Is there a gap in a qutrit chain with the moves 02 ↔ 20 and 21 ↔ 22?

Each site of an infinite chain has the states |0⟩, |1⟩, |2⟩, and H = Σhᵢ, where hᵢ acts on 2 consecutive sites as P₁ + P₂ + (1/2)P₃, with orthogonal projectors on
P₁: 3|02⟩ − 2|20⟩
P₂: |21⟩ − 2|22⟩
P₃: the span of |10⟩, |11⟩, |12⟩
Bound Δ, the infimum of the positive spectrum over all finite defects and domain walls between zero-energy states.

All bounds are rounded outwards (lower ones down, upper ones up). The percentage width comes from the printed bounds, as does the percentage after “at least”, which is rounded down.

The moves conserve the count N(1) + N(2). Up to period 3, the repeating pattern on which no term acts is 0.

Upper bounds. H maps a finite defect in such patterns only to other shapes and positions of it, and any positive level among these is at least Δ (z is the Bloch phase per step, tried at ±1). A search of hundreds of defects for low levels gave these examples:
- …000 1 000… cannot move. On it H = 1/2.
- …000 2 000… only hops, in steps of 1. On it 13H = 13 − 6z − 6z⁻¹. At z = 1 this is 1/13.

On 3 sites, h₁+h₂ splits the strings on which it acts into connected classes:
002 020 200: [[9,−6,0], [−6,13,−6], [0,−6,4]]/13, eigenvalues 0, 7/13, 19/13
010 (and 4 more with this spectrum): 1/2
021 022 201 202 210 220: [[116,−52,−60,0,0,0], [−52,194,0,−60,0,0], [−60,0,40,0,0,0], [0,−60,0,130,0,−60], [0,0,0,0,91,−52], [0,0,0,−60,−52,144]]/130, eigenvalues 0.0190, 0.300, 0.679, 1.03, …
102 120 (and 1 more with this spectrum): [[31,−12], [−12,21]]/26, eigenvalues 1/2, 3/2
110 (and 2 more with this spectrum): 1
211 212 221 222: [[7,0,−4,0], [0,7,0,−4], [−4,0,10,−4], [0,−4,−4,16]]/10, characteristic polynomial (10x² − 15x + 4)(10x² − 25x + 11), eigenvalues (15 − √65)/20, (25 − √185)/20, (15 + √65)/20, (25 + √185)/20

A short certificate, checked exactly, is M = 0.83{h₁,h₂} + 0.17{h₂,h₃} + {h₁,h₃} + ΣᵢΣ_P aᵢ(P) g(P) Pᵢ ≥ 0, where h = Σg(P) P:
projector | g | a₁, a₂, a₃ | g − Σa
P₁ | 1 | 0.337, 0.51, 0.084 | 0.069
P₂ | 1 | 0.61, 0.21, 0.111 | 0.069
P₃ | 1/2 | 0.001, 0.4, 0.03 | 0.069
The anticommutators have total weight 1 at each distance up to 2, as in H², and farther terms commute and have products ≥ 0. So the translates of M add up to at most H² − 0.069H, and Δ ≥ 0.069.

Lower bounds. Let εₘ be the least nonzero level of m consecutive terms with open ends. Terms more than 1 apart commute, so their products are ≥ 0, and ‖h‖ ≤ 1. Squaring the block and adding its translates, as Knabe did, then gives Δ ≥ (mεₘ − 1)/(m − 1), which no length below makes positive. More flexibly, a semidefinite program makes Σᵢⱼhᵢhⱼ/(m − |i − j|) − γΣhᵢ/m + Y⊗1 − 1⊗Y ≥ 0 on the block, where Y acts on the excited states of m − 1 terms, within each class of strings that they connect. Over all translates Y cancels and only distant products are missing, so H² ≥ γH and Δ ≥ γ.
m | largest matrix | εₘ ≥ | in the class of | unknowns in Y | γ | seconds
2 | 6 | 0.0190 | 021 | 5 | fails (≈ −0.86) | 0.03
3 | 16 | 0.00839 | 0021 | 48 | 0.0769230 | 0.1
4 | 40 | 0.00351 | 00021 | – | not run | 0.04
5 | 120 | 0.00150 | 000021 | – | not run | 0.1
6 | 336 | 0.000654 | 0000021 | – | not run | 0.3

What mattered at m = 3. Each version of that inequality is limited by a worst block state (uncertified), whose products at distance 0, 1, … add up to about the best γ, in units of its energy. With Y = 0 it has 4, 52, 44% of its energy on successive terms, whereas Y forces equal shares.
version | % of its energy in the leading parts of h | products by distance | γ
Y = 0 | P₁: 62, P₂: 38, the rest: <1 | 0.999, −1.499, 0.052 | none
no products beyond distance 1 | P₁: 68, P₂: 22, P₃: 10 | 0.9501, −0.8914 | 0.0586
full | P₁: 100 | 1.0000, −0.9231, ≈0 | 0.0769230

So 0.0769230 ≤ Δ ≤ 1/13, a width of under 0.001% of the upper bound. The level ε₆ ≤ 0.000655, with <1, 1, 2, 9, 49, 39% of its energy on successive terms, lies at least 99% below Δ: the ends put it inside the bulk gap.